Density-matrix bounds for H₂NCl⁺ as the N–Cl bond stretches, (7e, 7o)

The model geometry is planar C2v, with these bond lengths in Å: N–Cl 1.60; each N–H 1.03. Angle: H1–N–H2 121°. From there N–Cl is set to r = 1.4, 1.6, 1.9, 2.3, 2.7, 3.2 and 4 Å, the pieces moving rigidly. At each point H is the Coulomb Hamiltonian of 7 electrons in the 7 natural orbitals of a ²B₁ CASSCF/cc-pVDZ solution, with 9 inner orbitals (5 a₁, 2 b₁, 2 b₂) kept full. This finite model is defined by its integrals in double precision, and its lower bounds say nothing about the continuum.

Orbitals at 1.6 Å (C2v labels; main atomic weights):
1 (a₁): σ(N–H); N 2s 60%, H 1s 28%
2 (b₂): σ(N–H); N 2p 66%, H 1s 33%
3 (a₁): σ(N–Cl); N 2p 50%, Cl 3p 40%
4 (b₁): π*(N–Cl); N 2p 84%, Cl 3p 16%
5 (a₁): σ*(N–Cl); Cl 3p 49%, N 2p 24%
6 (b₂): σ*(N–H); H 1s 62%, N 2p 30%
7 (a₁): σ*(N–H); H 1s 60%, N 2s 19%

E(r) is H's lowest doublet eigenvalue, in millihartree (mEh) from −514.745 hartree. The correlation energy will mean its depth below Φ, the high-spin determinant of these orbitals with most weight in that state. How do the lower bounds hold up along this path, and what do they prove about its shape?

Energy bounds are rounded outwards (lower ones down, upper ones up). The gaps and percentages that follow come from the printed numbers.

⟨H⟩ is linear in the one- and two-electron density matrices (the moments), so its minimum under conditions that every state obeys is a lower bound, here certified in interval arithmetic. The minimizing moments are called the optimum. With annihilators a, occupations n = a†a and their total N, ⟨B†B⟩ ≥ 0 for any linear combination B of monomials aa (D), a†a† (Q) or a†a (G). For aaa (T1) or a†aa (T2), the three-electron terms cancel in ⟨B†B + BB†⟩ ≥ 0. With S_z = S = 1/2, the sum rules are ⟨X(N↑ − 4)⟩ = ⟨X(N↓ − 3)⟩ = ⟨XS₊⟩ = 0 for X = 1 or a†a.

Full CI gives the trial state Ψ (²B₁), which is numerically exact, so the gaps below are the lower bounds' own slack.
r | natural occupations | weight of Φ | correlation energy | E ≤
1.4 Å | 1.99 1.98 1.98 1.00 0.02 0.02 0.01 | 0.97 | 65.1 | −18.799
1.6 Å | 1.98 1.98 1.97 1.00 0.03 0.02 0.02 | 0.96 | 75.2 | −74.947
1.9 Å | 1.98 1.98 1.93 1.00 0.07 0.02 0.02 | 0.94 | 91.0 | −63.534
2.3 Å | 1.98 1.97 1.81 1.00 0.19 0.02 0.02 | 0.87 | 117 | −16.994
2.7 Å | 1.98 1.97 1.56 1.00 0.44 0.02 0.02 | 0.70 | 163 | 15.238
3.2 Å | 1.98 1.98 1.24 1.00 0.76 0.02 0.02 | 0.50 | 236 | 28.462
4 Å | 1.98 1.98 1.06 1.00 0.94 0.02 0.02 | 0.39 | 307 | 30.304
At 3.2 Å and 4 Å, Φ is a poor reference. It may lie well above the Hartree–Fock determinant, which would make the relative gaps there look smaller.

Lower bounds, with each gap as a share of the correlation energy:
r | DQ | DQG | DQG+T1 | DQG+T1+T2
1.4 Å | −227 (320%) | −24.11 (8.2%) | −19.995 (1.8%) | −18.901 (0.16%)
1.6 Å | −308 (310%) | −82.60 (10%) | −76.634 (2.2%) | −75.101 (0.20%)
1.9 Å | −316 (277%) | −74.15 (12%) | −65.94 (2.6%) | −63.762 (0.25%)
2.3 Å | −276 (221%) | −30.22 (11%) | −20.09 (2.6%) | −17.286 (0.25%)
2.7 Å | −259 (168%) | 0.30 (9.2%) | 11.71 (2.2%) | 14.910 (0.20%)
3.2 Å | −262 (123%) | 13.25 (6.4%) | 24.96 (1.5%) | 28.195 (0.11%)
4 Å | −268 (97%) | 15.28 (4.9%) | 26.93 (1.1%) | 30.077 (0.074%)
mean seconds | 0.2 | 0.4 | 0.7 | 4.2

Next is the DQG optimum, uncertified. An eigenvalue is the least value of a condition's mean square over B with coefficients of norm 1 (– if above −10⁻⁵).
r | DQG gap | largest difference from Ψ's occupations | T1 eigenvalue | T2 eigenvalue | gap closed by T1
1.4 Å | 5.311 | 0.0029 | −0.0035 | −0.0055 | 77%
1.6 Å | 7.653 | 0.0036 | −0.0055 | −0.0092 | 78%
1.9 Å | 10.616 | 0.0072 | −0.0076 | −0.012 | 77%
2.3 Å | 13.226 | 0.011 | −0.0088 | −0.013 | 77%
2.7 Å | 14.938 | 0.0079 | −0.0093 | −0.014 | 76%
3.2 Å | 15.212 | 0.0079 | −0.0094 | −0.014 | 77%
4 Å | 15.024 | 0.0078 | −0.0092 | −0.014 | 78%

At 1.6 Å, Ψ has the leading weights |2221000⟩ 0.964, |2201200⟩ 0.0083, |1121011⟩ 0.0051 (digits are occupations of that point's natural orbitals, in order). The DQG optimum violates T1, for example on orbitals 2 [σ(N–H)] and 6, 7 [σ*(N–H)]. Take B₁ = a₇↓a₇↑a₆↑ and B₂ = a₆↑a₂↓a₂↑ (braces are anticommutators).
rounded mean of | Ψ | DQG
{B₁†, B₁} = n₆↑n₇↑n₇↓ + (1−n₆↑)(1−n₇↑)(1−n₇↓) = 1 − n₆↑ − n₇↑ − n₇↓ + n₆↑n₇↑ + n₆↑n₇↓ + n₇↑n₇↓ | 0.9776 | 0.9818
{B₂†, B₂} = n₂↑n₂↓n₆↑ + (1−n₂↑)(1−n₂↓)(1−n₆↑) | 0.0021 | 0.0007
{B₁†, B₂} = [n₆↑ + (1−n₆↑)]a†₇↑a†₇↓a₂↓a₂↑ = a†₇↑a†₇↓a₂↓a₂↑ | −0.0365 | −0.0471
In the last column the cross term's size exceeds the Cauchy–Schwarz limit √(0.9818×0.0007) = 0.0262. For B = B₁ + 14B₂, ⟨B†B + BB†⟩ = 0.9818 + 196×0.0007 − 28×0.0471 = −0.1998, against 0.3672 in Ψ. Alone, this 2×2 block gives E ≥ −82.55, closing 0.7% of the gap.

That optimum also violates T2, for example on orbitals 3 [σ(N–Cl)], 4 [π*(N–Cl)] and 5 [σ*(N–Cl)]. Take B₁ = a†₅↓a₄↑a₃↑ and B₂ = a†₃↓a₅↑a₄↑.
rounded mean of | Ψ | DQG
{B₁†, B₁} = n₃↑n₄↑(1−n₅↓) + (1−n₃↑)(1−n₄↑)n₅↓ = n₅↓ + n₃↑n₄↑ − n₃↑n₅↓ − n₄↑n₅↓ | 0.9801 | 0.9831
{B₂†, B₂} = (1−n₃↓)n₄↑n₅↑ + n₃↓(1−n₄↑)(1−n₅↑) | 0.0112 | 0.0085
{B₁†, B₂} = [n₄↑ + (1−n₄↑)]a†₃↑a†₃↓a₅↓a₅↑ = a†₃↑a†₃↓a₅↓a₅↑ | −0.0914 | −0.1013
In the last column the cross term's size exceeds the Cauchy–Schwarz limit √(0.9831×0.0085) = 0.0914. For B = B₁ + 8B₂, ⟨B†B + BB†⟩ = 0.9831 + 64×0.0085 − 16×0.1013 = −0.0937, against 0.2345 in Ψ. Alone, this 2×2 block gains next to nothing.

At 3.2 Å, where the DQG gap is largest in mEh, Ψ has the leading weights |2221000⟩ 0.502, |2201200⟩ 0.262, |2211100⟩ 0.211. The DQG optimum violates T2, for example on orbitals 1, 2 [σ(N–H)] and 7 [σ*(N–H)]. Take B₁ = a†₇↓a₂↓a₁↓ and B₂ = a†₂↑a₇↑a₁↓.
rounded mean of | Ψ | DQG
{B₁†, B₁} = n₁↓n₂↓(1−n₇↓) + (1−n₁↓)(1−n₂↓)n₇↓ = n₇↓ + n₁↓n₂↓ − n₁↓n₇↓ − n₂↓n₇↓ | 0.977 | 0.984
{B₂†, B₂} = n₁↓(1−n₂↑)n₇↑ + (1−n₁↓)n₂↑(1−n₇↑) | 0.004 | 0.000
{B₁†, B₂} = [n₁↓ + (1−n₁↓)]a†₂↑a†₂↓a₇↓a₇↑ = a†₂↑a†₂↓a₇↓a₇↑ | −0.042 | −0.060
In the last column B₂ has a mean square of about zero, which by Cauchy–Schwarz leaves no room for such a cross term. For B = B₁ + 10B₂, ⟨B†B + BB†⟩ = 0.984 + 100×0.000 − 20×0.060 = −0.216, against 0.537 in Ψ. Alone, this 2×2 block gives E ≥ 13.58, closing 2.2% of the gap.

That optimum also violates T1, for example on orbitals 1 [σ(N–H)], 4 [N 2pπ] and 7 [σ*(N–H)]. For B = a₇↓a₄↓a₁↓, {B†, B} = n₁↓n₄↓n₇↓ + (1−n₁↓)(1−n₄↓)(1−n₇↓) = 1 − n₁↓ − n₄↓ − n₇↓ + n₁↓n₄↓ + n₁↓n₇↓ + n₄↓n₇↓ has the mean 0.002 in Ψ, but −0.003 in that optimum. Alone, this inequality gives E ≥ 13.30, closing 0.3% of the gap.

At 4 Å, Ψ has the leading weights |2221000⟩ 0.394, |2201200⟩ 0.339, |2211100⟩ 0.242. The DQG optimum violates T1, for example on orbitals 1 [σ(N–H)], 4 [N 2pπ] and 7 [σ*(N–H)]. For B = a₇↓a₄↓a₁↓, {B†, B} = n₁↓n₄↓n₇↓ + (1−n₁↓)(1−n₄↓)(1−n₇↓) = 1 − n₁↓ − n₄↓ − n₇↓ + n₁↓n₄↓ + n₁↓n₇↓ + n₄↓n₇↓ has the mean 0.002 in Ψ, but −0.003 in that optimum. Alone, this inequality, the better of two tried, gives E ≥ 15.34, closing 0.4% of the gap.

One point's lower bound and another's upper bound enclose E(4 Å) − E(1.6 Å), which the trial energies put at 105.251.
conditions | at least | at most | width over that
DQG | 15.28 − (−74.947) = 90.227 | 30.304 − (−82.60) = 112.904 | 22%
DQG+T1 | 26.93 − (−74.947) = 101.877 | 30.304 − (−76.634) = 106.938 | 4.8%
DQG+T1+T2 | 30.077 − (−74.947) = 105.024 | 30.304 − (−75.101) = 105.405 | 0.36%
DQG proves that 1.6 Å is the lowest of these points in this orbital space, whereas DQ cannot rule out 1.4 Å, 1.9 Å, 2.3 Å, 2.7 Å, 3.2 Å or 4 Å.